O(2) quantum rotors on the rectangular lattice

Each site of the infinite rectangular lattice has a unit vector n with 2 components, whose squared angular momentum L² has levels l². A site has 2 horizontal bonds and 2 vertical bonds.
H = ½ Σ L_i² − (1/3) Σ_horizontal n_i·n_j − (2/3) Σ_vertical n_i·n_j.
Bound the ground-state energy per site, e.

Bounds are rounded outwards (lower ones down, upper ones up). Gaps come from the printed bounds.

Write the coupling as −n·γn, where the matrix γ has 1/6 on horizontal bonds and 1/3 on vertical bonds. Then −1 ≤ γ ≤ 1, and dropping L² gives e ≥ −1. Next give each bond the share |γ_ij| of its ends' kinetic energy. Its ground state is rotation invariant, and there it is |γ_ij| times the pendulum L² − 2 cos θ, with cos θ = n_i·n_j, which is tridiagonal on the zonal harmonics C_l, since cos θ C_l = ½(C_(l+1) + C_|l−1|). Its off-diagonal entries are negative, so putting any positive numbers in place of the C_l bounds it by the least ratio of a row's value to its C_l. Successive ratios C_l/C_(l−1) = 0.535, 0.202, 0.111, 1, 1, … give at least −1.072. The shares add up to ½ per site, so e ≥ −0.536.

Completing a square gives L_i² ≥ div F_i − F_i² for any tangent field F_i. For a matrix B = b(γ), let F_i be the part of (Bn)_i tangent to the sphere, and s = n_i·(Bn)_i. Then L_i² ≥ B_ii − s + s² − (Bn)_i², and s² − s ≥ −1/4. What is left of H is a quadratic form in unit vectors, which its extreme eigenvalue bounds, so
e ≥ ½ tr b − 1/8 − ½ max(b² + 2γ),
with the trace taken per site and the maximum over −1 ≤ γ ≤ 1. Closed walks, with steps u = 1/6 and v = 1/3, give tr γ² = 2u² + 2v² = 5/18, tr γ⁴ = 6u⁴ + 24u²v² + 6v⁴ = 11/72 and tr γ⁶ = 20u⁶ + 180u⁴v² + 180u²v⁴ + 20v⁶ ≈ 0.105, while tr γ = tr γ³ = tr γ⁵ = 0.
b = 1.152 − 0.868γ has tr b = 1.152 and b² + 2γ = 1.327104 + 0.000128γ + 0.753424γ² ≤ 2.0807, so e ≥ −0.590.
b = 1.4 − 0.851γ − 0.406γ² has tr b ≈ 1.28722 and b² + 2γ = 1.96 − 0.3828γ − 0.412599γ² + 0.691012γ³ + 0.164836γ⁴ ≤ 2.0207, so e ≥ −0.492.
b = 1.417 − 0.706γ − 0.369γ² − 0.248γ³ has tr b = 1.3145 and b² + 2γ = 2.007889 − 0.000804γ − 0.54731γ² − 0.181804γ³ + 0.486337γ⁴ + 0.183024γ⁵ + 0.061504γ⁶ ≤ 2.0089, so e ≥ −0.473.
The spherical model's b = √(2 − 2γ) has tr b ≥ 1.3488 by Gauss quadrature, so e ≥ −0.451, which is the spin-wave energy less 1/8.

From above, independent rotors with |ψ|² = exp(κ cos θ) have ⟨cos θ⟩ = m(κ) = I₁(κ)/I₀(κ) and energy (1/8)κm − m². At κ = 2.9, m = 0.8023 and e ≤ −0.352. If |ψ|² is the distribution of the directions of correlated Gaussian vectors, the bound is only −0.201.

The table collects the lower bounds, by the degree of b. Gaps to −0.352 are relative to the best trial state's |e|, 0.352.
method | e ≥ | gap | seconds
single bonds | −0.536 | 52% | –
degree 1 | −0.590 | 68% | 0.003
degree 2 | −0.492 | 40% | 0.005
degree 3 | −0.473 | 34% | 0.006
degree 5 | −0.458 | 30% | 0.008
degree 8 | −0.453 | 29% | 0.03
square root | −0.451 | 28% | 0.05
So −0.451 ≤ e ≤ −0.352. Second-order perturbation theory gives −(1/9 + 4/9)/2 ≈ −0.278, above a trial state. Spin waves give −1 + 1/2 × 1.349 ≈ −0.33, above a trial state.
The structure factor S(k) averages to n² = 1 over the zone. For k ≠ 0, reflection positivity caps each component's susceptibility at 1/ε, with ε = 2(1 − γ(k)), and its double commutator with H is 1/2. So S(k) ≤ ½√(2/ε), whose average is at most ½√2 × 0.927. The rest, at least 0.34, must sit at k = 0, which proves long-range order.

With N components, the coupling scaled as N(N − 1), and the better lower bound's gap relative to the size of the upper bound:
N | factor | e ≥ (bonds) | e ≥ (square root) | e ≤ | state | gap
3 | 3 | −1.533 | −1.164 | −0.943 | product | 23%
5 | 10 | −4.93 | −3.47 | −2.86 | product | 21%
9 | 36 | −17.33 | −11.63 | −9.87 | Gaussian | 18%
16 | 120 | −57.01 | −37.31 | −34.07 | Gaussian | 9.5%
32 | 496 | −233.69 | −150.52 | −143.85 | Gaussian | 4.6%